Ising model on the kagome bilayer: how to share the energy among clusters

The infinite kagome bilayer consists of the integer points (x, y, z) with z = 0 or 1, and x and y not both even, with metric R² = x² + xy + y² + z². Each site has a spin σ = ±1, and H = Σ J σᵢσⱼ − Σ h σᵢ, counting each pair once, with couplings labelled by symmetry class.

class | R² | example | pairs per site
1 | 1 | (1,0,0) to (0,1,0), Δz = 0 | 2
1′ | 1 | (1,0,0) to (1,0,1), Δz = ±1 | 1/2

Bound the ground-state energy per site, E₀, for (J₁, J₁′, h) = (4, 2, 13), (1, −1, 1) and (3, 3, 1).

With spatial averages M = ⟨σ⟩ and C = ⟨σᵢσⱼ⟩, the energy per site is E = 2J₁C₁ + (1/2)J₁′C₁′ − hM. If a cluster's energy ε averages to E over its symmetry images, then E₀ ≥ min ε. Equal shares divide each coefficient by the number of such terms in the cluster. Optimized shares, from a linear program, move weight between terms that are congruent under the lattice's symmetries. Consistent marginals also allow differences of congruent products that are not in H, which average to zero too. Every bound is checked exactly on all states. The clusters need not be nested, and a site's letter also stands for its value.

sites | cluster | terms in M, C₁, C₁′ | states up to symmetry
6 | a (1,0,0), b (0,1,0), c (1,1,0), d (1,0,1), e (0,1,1), f (1,1,1) | 6, 6, 3 | 13
8 | a (−1,1,0), b (0,1,0), c (1,1,0), d (2,1,0), e (−1,1,1), f (0,1,1), g (1,1,1), k (2,1,1) | 8, 6, 4 | 76
10 | a (1,0,0), b (0,1,0), c (1,1,0), d (2,1,0), e (1,2,0), f (1,0,1), g (0,1,1), k (1,1,1), l (2,1,1), m (1,2,1) | 10, 12, 5 | 168
12 | a (0,−1,0), b (1,−1,0), c (−1,0,0), d (1,0,0), e (−1,1,0), f (0,1,0), g (0,−1,1), k (1,−1,1), l (−1,0,1), m (1,0,1), o (−1,1,1), p (0,1,1) | 12, 12, 6 | 237

The 6-site cluster can be checked by hand. The table below lists its states up to symmetry, with their sums of the terms in M, C₁, C₁′, and their energies.
For (4, 2, 13), equal shares for (M, C₁, C₁′) are (−13/6, 4/3, 1/3), which gives ε₁ ≥ −22/3.
For (1, −1, 1), equal shares are (−1/6, 1/3, −1/6), which gives ε₂ ≥ −3/2.
For (3, 3, 1), equal shares are (−1/6, 1, 1/2), which gives ε₃ ≥ −7/2.

abcdef | sums of its terms | 6ε₁ | 6ε₂ | 6ε₃
++++++ | 6, 6, 3 | −24 | 3 | 39
+++++− | 4, 2, 1 | −34 | −1 | 11
++++−− | 2, 2, −1 | −12 | 3 | 7
+++−−− | 0, 6, −3 | 42 | 15 | 27
++−++− | 2, −2, 3 | −36 | −9 | −5
++−+−+ | 2, −2, −1 | −44 | −5 | −17
++−+−− | 0, −2, 1 | −14 | −5 | −9
++−−−+ | 0, −2, −3 | −22 | −1 | −21
++−−−− | −2, 2, −1 | 40 | 7 | 11
+−−+−− | −2, −2, 3 | 16 | −5 | −1
+−−−+− | −2, −2, −1 | 8 | −1 | −13
+−−−−− | −4, 2, 1 | 70 | 7 | 19
−−−−−− | −6, 6, 3 | 132 | 15 | 51

For (4, 2, 13), take σ = −1 only at (0,1,0), (1,0,1), with periods (2,0,0), (0,2,0) (6-site cell). Its moments (M, C₁, C₁′) are (1/3, −1/3, −1/3), so E₀ ≤ −22/3. The table gives a lowest state of each cluster under equal shares, and its lower bounds. Gaps, in brackets, are relative to the ordering energy (a uniformly random configuration’s energy minus this one’s), 22/3. Consistent marginals gain nothing over optimized shares on these clusters. An entry “same” repeats the bound to its left.

sites | lowest state | equal | optimized
6 | ++−+−+ | −22/3 | same
8 | ++−++−++ | −55/6 (25%) | −9 (23%)
10 | ++−++++−++ | −142/15 (29%) | −22/3
12 | +−−++−−++−−+ | −9 (23%) | same

So E₀ = −22/3. On 8 sites equal shares pick ++−++−++, which, averaged over the cluster's symmetries, gives ⟨bf⟩ = −1 but ⟨ae⟩ = 1, although these are congruent.

For (1, −1, 1), take σ = −1 only where y ≡ 0 mod 2 (6-site cell). Its moments are (1/3, −1/3, 1), so E₀ ≤ −3/2. Gaps, in brackets, are relative to the ordering energy, 3/2. Consistent marginals gain nothing over optimized shares on these clusters.

sites | lowest state | equal | optimized
6 | ++−++− | −3/2 | same
8 | +−+−+−+− | −5/2 (67%) | same
10 | ++−++++−++ | −53/30 (18%) | −3/2
12 | +−−++−+−−++− | −5/2 (67%) | same

So E₀ = −3/2. On 10 sites equal shares pick ++−++++−++, which gives ⟨c⟩ = −1 but ⟨a⟩ = 1.

For (3, 3, 1), take σ = −1 only where y + z ≡ 1 mod 2 (6-site cell). Its moments are (0, −1/3, −1), so E₀ ≤ −7/2. Gaps, in brackets, are relative to the ordering energy, 7/2. Optimized shares and consistent marginals gain nothing on these clusters.

sites | lowest state | equal
6 | ++−−−+ | −7/2
8 | +−+−−+−+ | −15/2 (114%)
10 | ++−++−−+−− | −7/2
12 | +−−++−−++−−+ | −15/2 (114%)

So E₀ = −7/2.

The linear programs for the two largest clusters took 0.08 s on 10 sites and 0.09 s on 12 sites.